A Delsarte–Yudin test of 5 mutually unbiased bases in dimension 4 as a ground state of (1 − r²)⁴ on ℂP³

N = 20 pure states of a system with 4 levels act as classical particles. Unit vectors x and y have the distance r = √(1 − |⟨x,y⟩|²). The energy E sums (1 − r²)⁴ over all 190 pairs, and E₀ is its minimum. The candidate is all 5 mutually unbiased bases that are known to exist here.

The bounds from lower degrees are rounded down.

A vector is orthogonal to the 3 others of its basis, and has squared overlap 1/4 with the 16 in other bases.

With t = |⟨x,y⟩|², a pair has f(t) = t⁴. The zonal polynomials of ℂP³ are P₁ = (4t − 1)/3, P₂ = (15t² − 10t + 1)/6, P₃ = (56t³ − 63t² + 18t − 1)/10, … Decimals are calculated from unrounded values, and then rounded.
t | partners n | f | P₁ | P₂ | P₃
0 | 3 | 0 | −1/3 | 1/6 | −1/10
1/4 | 16 | 1/256 | 0 | −3/32 | 7/160
So E/N = ½ Σ n f = 1/32. The candidate's structure factors S_k = 1 + Σ n P_k are S₁ = 0, S₂ = 0, S₃ = 7/5, so it's a 2-design. Any configuration's S_k are sums of squares, and for h = Σ c_k P_k,
2E/N = 20c₀ − h(1) + Σ n (f − h) + Σ_(k≥1) c_k S_k.
A bound needs h ≤ f and c₁, c₂, … ≥ 0.

Equality needs h to touch f at each of the candidate's values of t, tangentially except at 0. That takes degree 2, which the design's strength covers. The divided differences of f at 0, 1/4, 1/4 are
order 0: 0, 1/256, 1/256
order 1: 1/64, 1/16
order 2: 3/16
Newton's products expand as
t = 1/4 + (3/4) P₁
t(t − 1/4) = 3/80 + (5/16) P₁ + (2/5) P₂
So h = 7/640 + (9/128) P₁ + (3/40) P₂. The slack f − h = (1/2)t(t − 1/4)²(1 + 2t) is nonnegative on [0, 1).

Hence E₀/N ≥ (20c₀ − h(1))/2 = (20 × 7/640 − 5/32)/2. Both slack sums vanish exactly on the candidate, so it is a ground state, and E₀/N = 0.0312500 exactly. Newton's products have no negative coefficient on P₁, P₂, …, so the proof works for every f with nonnegative derivatives: the candidate is universally optimal in Cohn and Kumar's sense.

Lower degrees give 0.018 (degree 1, contacts at 0.211).